Temple's bound with a proved gap for maleic anhydride in the Hubbard model

The molecule is C₄H₂O₃, with the SMILES O=C1C=CC(=O)O1. Its seven heavy atoms, numbered in that order, have one π orbital each, and the seven bonds are 1–2–3–4–5–6, 2–7 and 5–7. The Hamiltonian is H = −t Σ hᵢⱼ + Σ εᵢnᵢ + U Σ nᵢ↑nᵢ↓, where hᵢⱼ = Σσ (c†ᵢσ cⱼσ + h.c.) hops along a bond. Here t = 1 and U = 0.5, so energies are in units of t. The site energy εᵢ is −1 on oxygens 1 and 6, −2.25 on oxygen 7, and 0 elsewhere.

With eight π electrons and total spin 0, this finite lattice model has 490 multiplets, with energies E₀ ≤ E₁ ≤ …. We bound E₀ from both sides, using only products of the Hamiltonian with vectors.

Bounds are rounded outwards: lower ones (including Temple's ρ) down, and upper ones (the mean energies) up. Differences and percentages come from the printed numbers.

Temple's inequality says that a state with mean energy m and variance σ² gives E₀ ≥ m − σ²/(ρ − m), provided that m < ρ ≤ E₁. It follows from ⟨(H − E₀)(H − ρ)⟩ ≥ 0. A Ritz value for E₁ is an upper bound, so it can't serve as ρ. But the repulsion is positive, so no level Eⱼ falls as U grows, with the site energies held fixed, and at U = 0 all are known. The Hückel levels are −3.1506, −1.7321, −1.4869, −1, 0, 1.3875 and 1.7321. Listing their occupations from the lowest up, the free singlets begin:

level | occupations | energy
E₀ | 2222 | −14.7392
E₁ | 22211 | −13.7392
E₂ | 22121 | −13.2523
E₃ | 21221 | −13.0071
E₄ | 22202 | −12.7392
E₅ | 222101 | −12.3517

The free E₁ gives ρ = −13.740, but at U = 0.5 the best trial state has m = −13.480286, which is above it. So start from E₄ ≥ −12.740 and raise U in steps, with the start and the steps planned from the numerical low spectrum up to the final U. Eⱼ ≥ x means that at most j levels lie below x, so finding i of them in a window under x leaves at most j − i below the window, there and at all larger U. Residuals verify each value to 10⁻⁴ (<0.01 s in all, without the planning).

U | known | eigenvalues found below that | conclusion
0.05 | E₄ ≥ −12.740 | −12.8737 | E₃ ≥ −12.874
0.1 | E₃ ≥ −12.874 | −12.9967 | E₂ ≥ −12.997
0.25 | E₂ ≥ −12.997 | −13.0801 | E₁ ≥ −13.081

So ρ = −13.081 is valid at U = 0.5, whereas such a chain from E₂ or E₃ is estimated to end near −13.34 or −13.21. The trial states are Lanczos vectors grown from the free ground singlet, which has Σ⟨nᵢ↑nᵢ↓⟩ = 2×0.5664 + 2×0.1114 + 2×0.2152 + 0.8089 = 2.5949, and so m ≈ −14.7392 + 0.5×2.5949. The tridiagonal matrix begins with −13.44, −8.63, −7.87, −6.85, −3.78 on its diagonal and 0.39, 2.00, 2.63, 3.26 beside it. Lehmann's bound is Temple's for the vector of the same Krylov space that makes it highest. Widths are shares of the 0.0393 that m gains in all.

Lanczos steps | m ≥ E₀ | σ² | ρ − m | Temple | width | Lehmann | width
0 | −13.441 | 0.152 | 0.360 | −13.87 | 1092% | −13.87 | 1092%
1 | −13.4729 | 0.0256 | 0.3919 | −13.539 | 168% | −13.529 | 143%
2 | −13.478 | 0.00770 | 0.397 | −13.498 | 51% | −13.493 | 38%
3 | −13.47974 | 0.00303 | 0.39874 | −13.4874 | 19% | −13.4845 | 12%
4 | −13.48014 | 0.000835 | 0.39914 | −13.4823 | 5.5% | −13.4816 | 3.7%
6 | −13.480278 | 0.000049 | 0.399278 | −13.48041 | 0.34% | −13.480369 | 0.23%
8 | −13.480286 | 0.0000044 | 0.399286 | −13.480298 | 0.031% | −13.480294 | 0.020%

Taking E₀ ≈ −13.480286, after one step the upper bound is off by 0.0074 and Temple's by 0.059. The inequality allows the admixed states to sit at ρ, 0.399 above E₀, while their typical excitation energy σ²/(m − E₀) is 0.0256/0.0074 ≈ 3.5. The numerical E₁ ≈ −12.438 in place of ρ would narrow Temple's last bracket by a factor of 2.61. Temple's last bound is −13.480298, and Lehmann's best gives −13.480294 ≤ E₀ ≤ −13.480286. This singlet is nondegenerate, with the next at least 0.399286 higher.